Sum-rule bounds on the Van Vleck susceptibility of the nitronium ion

The nitronium ion, NO₂⁺, is linear, in the order O–N–O along z. It has O–N = 1.12 Å. Ĥ is the Coulomb Hamiltonian of 10 electrons (12 more are frozen) in 10 orbitals: 1πu⁴ 3σu² 1πg⁴ of Hartree–Fock (RHF) in aug-cc-pVDZ, and the 5 virtual combinations spanning their coupled response to a magnetic field along x. Its rounded integrals define a finite-basis problem, not the continuum one. Energies are in Eh, with totals counted from E(RHF) = −203.714 Eh. The Fock levels are 1πu −1.194 (51% on N), 3σu −1.179 (90% on O), 1πg −0.922 (100% on O), v₁ −0.162 (51% on O), v₂ 0.510, v₃ 0.722, v₄ 0.831 and v₅ 1.152. Percentages are uncertified weights of orbitals on sets of like atoms and, below, of vectors in excitations i → a of the RHF determinant (only the largest are listed).

ψ is the lowest of 2528 ¹Ag states (in D₂h). An excited state n, at ω above it, has strength s = |⟨n|L_x|ψ⟩|², with the electrons' angular momentum taken about the centre of nuclear charge. Bound ξ_xx = ½Σs/ω in atomic units, from the sums m_k = Σsωᵏ, which are expectation values in ψ, and a sharp floor under ω. Bounds are rounded outwards. Widths are taken from the printed bounds; other table entries, intermediate steps and diagnostics use unrounded values.

L_x takes ψ into 2428 excited ¹B₃g states, as 31% 1πg → v₂, 21% 1πg → v₃ and 21% 3σu → v₁. The lowest (96% 3σu → v₁) has ω ≥ Δ = 0.638. Both ψ and Δ come from an untimed diagonalization, and are then verified. The sums are m₀ = 25.5544, m₁ = 32.2715, m₂ = 44.4915 and m₃ = 66.0227. Putting every ω at Δ gives Unsöld's ξ_xx ≤ ½m₀/Δ = 12.777/0.638 ≈ 20.1. The mean is a₁ = m₁/m₀ = 1.2629, so by convexity ξ_xx ≥ 12.777/1.2629 ≈ 10.1. With the variance b₁² = m₂/m₀ − a₁² ≈ 0.1462, the worst case is a 2×2 matrix with elements a₁, b₁ and a* that has one level at Δ. That needs a* = 0.638 + 0.1462/(1.2629 − 0.638) ≈ 0.872, so ξ_xx ≤ 12.777/(1.2629 − 0.1462/0.8721) ≈ 11.7. From m₃ the true element is a₂ ≈ 1.369, and 12.777/(1.2629 − 0.1462/1.369) ≈ 11.05 is a lower bound again. In general the sums through m_2k fix k Lanczos steps, and ξ_xx = ½m₀/(a₁ − b₁²/(a₂ − b₂²/…)). As the derivatives of 1/ω alternate in sign, this is too low when cut off after a_k (Gauss), and too high when closed by the a* that puts a pole at Δ (Radau):
k | a_k | b_k | a* | ξ_xx ≥ | ≤ | width/middle
1 | 1.263 | 0.3824 | 0.8721 | 10.1 | 11.7 | 15%
2 | 1.369 | 0.5736 | 1.300 | 11.05 | 11.29 | 2.1%
3 | 1.829 | 0.9689 | 2.411 | 11.209 | 11.262 | 0.47%
4 | 3.100 | 1.131 | 2.495 | 11.2467 | 11.2565 | 0.087%
5 | 3.329 | 1.334 | 2.772 | 11.2535 | 11.2557 | 0.020%

The 5 steps take 60 ms. At k = 2, Gauss puts the rounded strengths 14.54 at 0.930 and 11.02 at 1.702, and Radau 4.50 at 0.638, 17.60 at 1.274 and 3.45 at 2.020. The uncertified spectrum's main lines are 3.89 at 0.639 (96% 3σu → v₁), 6.31 at 1.072 (91% 1πg → v₂) and 6.54 at 1.275 (84% 1πg → v₃). Radau's pole at Δ gives 31% of its bound, and the real level 27% of ξ_xx. The upper side has 14% of the unrounded slack.

For comparison, coupled Hartree–Fock with all electrons and all of aug-cc-pVDZ gives ξ_xx = 14.6 (uncertified).